Five neutrons in the 0i13/2 shell with pairing and a quadrupole force: bounds on the lowest I = 5/2 level

Five neutrons occupy one j = 13/2 orbit, a finite basis of 14 states, as in the simplest model of ¹⁸⁷Pb on a ¹⁸²Pb core. In MeV,
H = −3 n₀ − 0.82 n₂ − 0.44 n₄ + 0.02 n₆ + 0.41 n₈ + 0.48 n₁₀ − 0.05 n₁₂,
where n_J counts the pairs of angular momentum J = 0, 2, …, 12. The pair energies are those of a quadrupole–quadrupole attraction, rounded, with a further 2 MeV of attraction for J = 0. Bound E, the lowest of the five levels with total spin I = 5/2.

Bounds are rounded outwards (lower ones down, upper ones up), and the certificate's collected terms down. Gaps and percentages come from the printed numbers.

⟨H⟩ depends only on the mean n_J ≥ 0, so minimizing it under any conditions that every state obeys bounds E from below. There are 5·4/2 = 10 pairs, so E ≥ 10·(−3) = −30. Written as a sum over pairs, I² fixes X = 6 n₂ + 20 n₄ + 42 n₆ + 72 n₈ + 110 n₁₀ + 156 n₁₂ at I(I + 1) + 5·3·j(j + 1) = 35/4 + 2925/4 = 740. These sum rules give −16.0065, at n₀ = 205/39 and n₁₂ = 185/39.

The square of the rank-k multipole operator (k = 2, …, 13) can't be negative. Recoupled into pairs, it is G_k = 5 + 2 Σ R_k(J) n_J ≥ 0, with R_k(J) = −14{13/2 13/2 J; 13/2 13/2 k} (a 6j symbol). With v particles unpaired (the seniority), the quasi-spin Casimir gives n₀ = (5 − v)(11 − v)/28. The levels divide into 1 with v = 3 and 4 with v = 5, so n₀ ≤ 4/7.

Of these 13 inequalities the minimum violates seven. Each step imposes the violated one that raises the bound most. Only the closest runners-up are named, and bounds come from the unrounded minima.
1. Imposing n₀ ≤ 4/7 gives E ≥ −5.9375, at n₀ = 4/7, n₂ ≈ 4.87 and n₁₂ ≈ 4.56. In its place, G₁₃ (which was −5.5) would give −7.0696, G₃ (which was −8.9) would give −8.0145 and G₅ (which was −9.3) would give −8.7879.
2. G₃ = 5 − (48620 n₀ + 31603 n₂ + 2105 n₄ − 19994 n₆ − 16654 n₈ + 10725 n₁₀ + 17303 n₁₂)/24310 is −5.72 there. Imposing G₃ ≥ 0 gives E ≥ −4.4162, at n₀ = 4/7, n₂ ≈ 0.3959, n₄ ≈ 4.937 and n₁₂ ≈ 4.095. In its place, G₁₃ (which was −2.5) would give −4.8646 and G₅ (which was −1.9) would give −5.5118.
3. G₄ = 5 + (7956 n₀ + 3519 n₂ − 2263 n₄ − 3006 n₆ + 1494 n₈ + 2349 n₁₀ − 3861 n₁₂)/3978 is −0.29 there. Imposing G₄ ≥ 0 gives E ≥ −4.3787, at n₀ = 4/7, n₂ ≈ 0.627, n₄ ≈ 4.44, n₆ ≈ 0.292 and n₁₂ ≈ 4.07.
Now all 13 hold. For a certificate, subtract the conditions with rounded multipliers, collect terms, and give all 10 pairs the lowest coefficient:
H ≥ H − 2.01 (4/7 − n₀) − 0.408 G₃ − 0.129 G₄ − 0.00513 (X − 740)
≥ −0.037372 − 0.432000 n₀ − 0.434496 n₂ − 0.433886 n₄ − 0.433544 n₆ − 0.287316 n₈ + 0.019525 n₁₀ − 0.434675 n₁₂
≥ −0.037372 − 10·0.434675 ≥ −4.3842. The unrounded certificate, which isn't printed, proves the stronger −4.3787.
Leaving out one group at a time, the linear program falls to −6.6427 without seniority, to −5.9375 without the odd-rank G_k and to −4.4162 without the even-rank G_k.

Trial states in this sector bound E from above. The one of seniority 3, with n_J ≈ 0.57, 0.44, 1.31, 1.38, 2.98, 1.75, 1.58, gives E ≤ −0.6388. One of greatest G₂, with n_J ≈ 0.04, 1.20, 2.32, 0.87, 2.14, 0.86, 2.57, gives E ≤ −0.9465. The best I = 5/2 vector in 98 determinants (30 ms), with n_J ≈ 0.37, 0.50, 2.16, 1.56, 2.08, 0.91, 2.43, gives E ≤ −1.2654. The best vector's excess of 3.1188 MeV over −4.3842 comes from the certificate's terms (multiplier times value in the unrounded state), led by 0.408·4.00 for G₃ (52%), 0.4542·0.909 for n₁₀ (13%), 2.01·0.203 for (4/7 − n₀) (13%), 0.129·2.74 for G₄ (11%) and 0.147359·2.08 for n₈ (10%). The other 1% is rounding and smaller terms.

For O of the form a†a†a† (T1) or a†a†a (T2), the three-body terms of O†O + OO† ≥ 0 cancel, which leaves 34 matrix conditions on the n_J, of size ≤ 7. Step 3 violates 17, above all T2 at rank 19/2. That one implies 33 n₀ − 11 n₂ − 28 n₄ + 50 n₆ + 86 n₈ + 48 n₁₀ − 22 n₁₂ ≥ 0, where step 3 has −187, and this cut alone gives −4.1147. With all 34, a minimum (uncertified) has n_J ≈ 0.57, 1.38, 1.95, 1.62, 0.58, 0.57, 3.34.
conditions | E ≥ | gap | time
sum rules | −16.0065 | 812% | <1 ms
linear program | −4.3787 | 172% | <1 ms
+ T1 | −4.1236 | 157% | 10 ms
+ T2 | −3.3240 | 113% | 40 ms
Gaps to the upper bound are shares of the 1.8149 MeV of binding below 0.5495, the mean energy of all states. So −3.3240 ≤ E ≤ −1.2654 MeV, with the lower bound from the T2 row, whose own certificate isn't printed.

Nearby spins have these numbers of levels, two lower bounds and upper bound.
I | levels | linear program | + T1, T2 | E ≤
1/2 | 1 | −3.2728 | −2.2148 | −0.3677
3/2 | 3 | −4.4043 | −3.3521 | −0.7242
5/2 | 5 | −4.3787 | −3.3240 | −1.2654
7/2 | 5 | −4.3428 | −3.2844 | −1.2704
9/2 | 7 | −4.2967 | −3.2324 | −2.2378
11/2 | 7 | −4.2403 | −3.1667 | −2.7221
13/2 | 8 | −5.7632 | −4.7282 | −3.8059
15/2 | 8 | −4.0968 | −2.9790 | −2.0579
The ground state lies at or below −3.8059. Run on all 22 possible spins, listed or not, the linear program leaves 3/2 ≤ I ≤ 19/2 for it, the least bound among the rest being −3.8046 at I = 21/2. Adding T1 and T2 proves that I = 13/2, the least bound among the rest being −3.6867 at I = 23/2, where only the linear program was run.